Magnetization steps of spins 5/2 on a ring of 8

All 8 sites have spin s = 5/2. H = Σ J Sᵢ·Sⱼ over 8 bonds:
J = 1 on 1–2, 1–8, 2–3, 3–4, 4–5, 5–6, 6–7, 7–8
Bound the lowest energy E(S) of each total spin. With M the total Sᶻ, which M are provably the ground state's in H − hM?

Bounds on E(S) are rounded outwards (lower ones down, upper ones up). Gaps, steps and percentages come from the printed numbers.

The polarized state has E(20) = 8×6.25 = 50. A magnon Σ uᵢS⁻ᵢ lowers this by ε if εuᵢ = Σⱼ J sⱼ(uᵢ − uⱼ). Here Σⱼ J sⱼ is 5 on every site, which leads to ε(ε − 5)²(ε − 10)(ε² − 10ε + 25/2)² = 0. The largest ε is 10. With each spin split into 2s spins 1/2, magnons are bosons whose hard cores and SᶻSᶻ repulsion (J > 0) only raise the energy, so E(20 − k) ≥ 50 − 10k, and ε is the saturation field. A mode with this ε has u = 1 on {1,3,5,7} and −1 on {2,4,6,8}.

For S = 5, split H − 4M into solvable pieces, whose minima add up to a lower bound. S(A) sums the spins on the sites A, and a ⊗ b → c gives the sizes of two spins and of their sum. M′ is a piece's own M:
  S₁·S₂ − 2M′ is least at 5/2 ⊗ 5/2 → 1: −7.75 − 2×1 = −9.75; likewise S₁·S₈, S₂·S₃, S₃·S₄, S₄·S₅, S₅·S₆, S₆·S₇ and S₇·S₈
The pieces' fields total 2×2 = 4 on every site. The sum is −8×9.75 = −78, so at M = S, E(S) ≥ −78 + 4S.

A moment bound minimizes ⟨H⟩ requiring only ⟨O†O⟩ ≥ 0 for spin polynomials O of a given degree (at degree 3, scalars and vectors on connected sites), and that S² acts as S(S+1) in the moments used. From degree 2 it also uses two facts about a sector's lowest state: ⟨[H, Sᵢ·Sⱼ×Sₖ]⟩ = 0, and ⟨[O, [H, O]]⟩ ≥ 0 for O = Σ c Sᵢ·Sⱼ. At S = 5 the sizes are 4 (<0.1 s), 42 (<0.1 s) and 95 (0.1 s) moments. Certified bounds on E(S), with the pieces retuned for each S:
S | multiplets | magnons ≥ | pieces ≥ | degree 1 ≥ | degree 2 ≥ | degree 3 ≥ | trial ≤
19 | 7 | 40.000 | 40.000 | 24.999 | 39.785 | 39.998 | 40.000
18 | 28 | 30.000 | 30.000 | 15.499 | 30.068 | 30.347 | 30.406
17 | 84 | 20.000 | 20.000 | 6.499 | 20.851 | 21.195 | 21.273
16 | 210 | 10.000 | 10.000 | −2.001 | 12.133 | 12.520 | 12.613
15 | 462 | 0.000 | 2.000 | −10.001 | 3.917 | 4.329 | 4.433
14 | 916 | −10.000 | −6.000 | −17.501 | −3.798 | −3.373 | −3.260
13 | 1660 | −20.000 | −14.000 | −24.501 | −11.008 | −10.580 | −10.464
12 | 2779 | −30.000 | −22.000 | −31.001 | −17.714 | −17.291 | −17.174
11 | 4333 | −40.000 | −28.000 | −37.001 | −23.913 | −23.504 | −23.389
10 | 6328 | −50.000 | −34.000 | −42.501 | −29.606 | −29.215 | −29.106
9 | 8680 | −60.000 | −40.000 | −47.501 | −34.790 | −34.425 | −34.322
8 | 11,200 | −70.000 | −46.000 | −52.001 | −39.464 | −39.129 | −39.033
7 | 13,600 | −80.000 | −50.000 | −56.001 | −43.625 | −43.326 | −43.237
6 | 15,520 | −90.000 | −54.000 | −59.501 | −47.272 | −47.011 | −46.930
5 | 16,576 | −100.000 | −58.000 | −62.501 | −50.401 | −50.181 | −50.107
4 | 16,429 | −110.000 | −60.000 | −65.001 | −53.010 | −52.830 | −52.764
3 | 14,875 | −120.000 | −60.000 | −67.001 | −55.096 | −54.954 | −54.897
2 | 11,900 | −130.000 | −60.000 | −68.501 | −56.659 | −56.546 | −56.502
1 | 7700 | −140.000 | −60.000 | −69.501 | −57.697 | −57.606 | −57.573
0 | 2666 | −150.000 | −60.000 | −70.001 | −58.217 | −58.125 | −58.110

Relative to the spectrum's width, about 50 + 58.11 = 108.11, the worst gaps to the trial energies are 85% for magnons (at S = 0), 7.3% for pieces (at S = 5), 14% for degree 1 (at S = 19), 0.50% for degree 2 (at S = 13) and 0.11% for degree 3 (at S = 12).

M = S is lowest wherever its trial energy − hS is below the lower bound − hS′ of every other spin S′. That proves these steps below saturation:
  M = 0 between h = 0 and −57.606 + 58.11 = 0.504
  M = 1 between h = −57.573 + 58.125 = 0.552 and −56.546 + 57.573 = 1.027
  M = 2 between h = −56.502 + 57.606 = 1.104 and −54.954 + 56.502 = 1.548
  M = 3 between h = −54.897 + 56.546 = 1.649 and −52.83 + 54.897 = 2.067
  M = 4 between h = −52.764 + 54.954 = 2.19 and −50.181 + 52.764 = 2.583
  M = 5 between h = −50.107 + 52.83 = 2.723 and −47.011 + 50.107 = 3.096
  M = 6 between h = −46.93 + 50.181 = 3.251 and −43.326 + 46.93 = 3.604
  M = 7 between h = −43.237 + 47.011 = 3.774 and −39.129 + 43.237 = 4.108
  M = 8 between h = −39.033 + 43.326 = 4.293 and −34.425 + 39.033 = 4.608
  M = 9 between h = −34.322 + 39.129 = 4.807 and −29.215 + 34.322 = 5.107
  M = 10 between h = −29.106 + 34.425 = 5.319 and −23.504 + 29.106 = 5.602
  M = 11 between h = −23.389 + 29.215 = 5.826 and −17.291 + 23.389 = 6.098
  M = 12 between h = −17.174 + 23.504 = 6.33 and −10.58 + 17.174 = 6.594
  M = 13 between h = −10.464 + 17.291 = 6.827 and −3.373 + 10.464 = 7.091
  M = 14 between h = −3.26 + 10.58 = 7.32 and 4.329 + 3.26 = 7.589
  M = 15 between h = 4.433 + 3.373 = 7.806 and 12.52 − 4.433 = 8.087
  M = 16 between h = 12.613 − 4.329 = 8.284 and 21.195 − 12.613 = 8.582
  M = 17 between h = 21.273 − 12.52 = 8.753 and 30.347 − 21.273 = 9.074
  M = 18 between h = 30.406 − 21.195 = 9.211 and 40 − 30.406 = 9.594
  M = 19 between h = 40 − 30.347 = 9.653 and 50 − 40 = 10
The widest of these, at M = 0, spans 5.0% of the saturation field. The graph is bipartite, so Lieb–Mattis gives S = 0 at h = 0 without any numerics.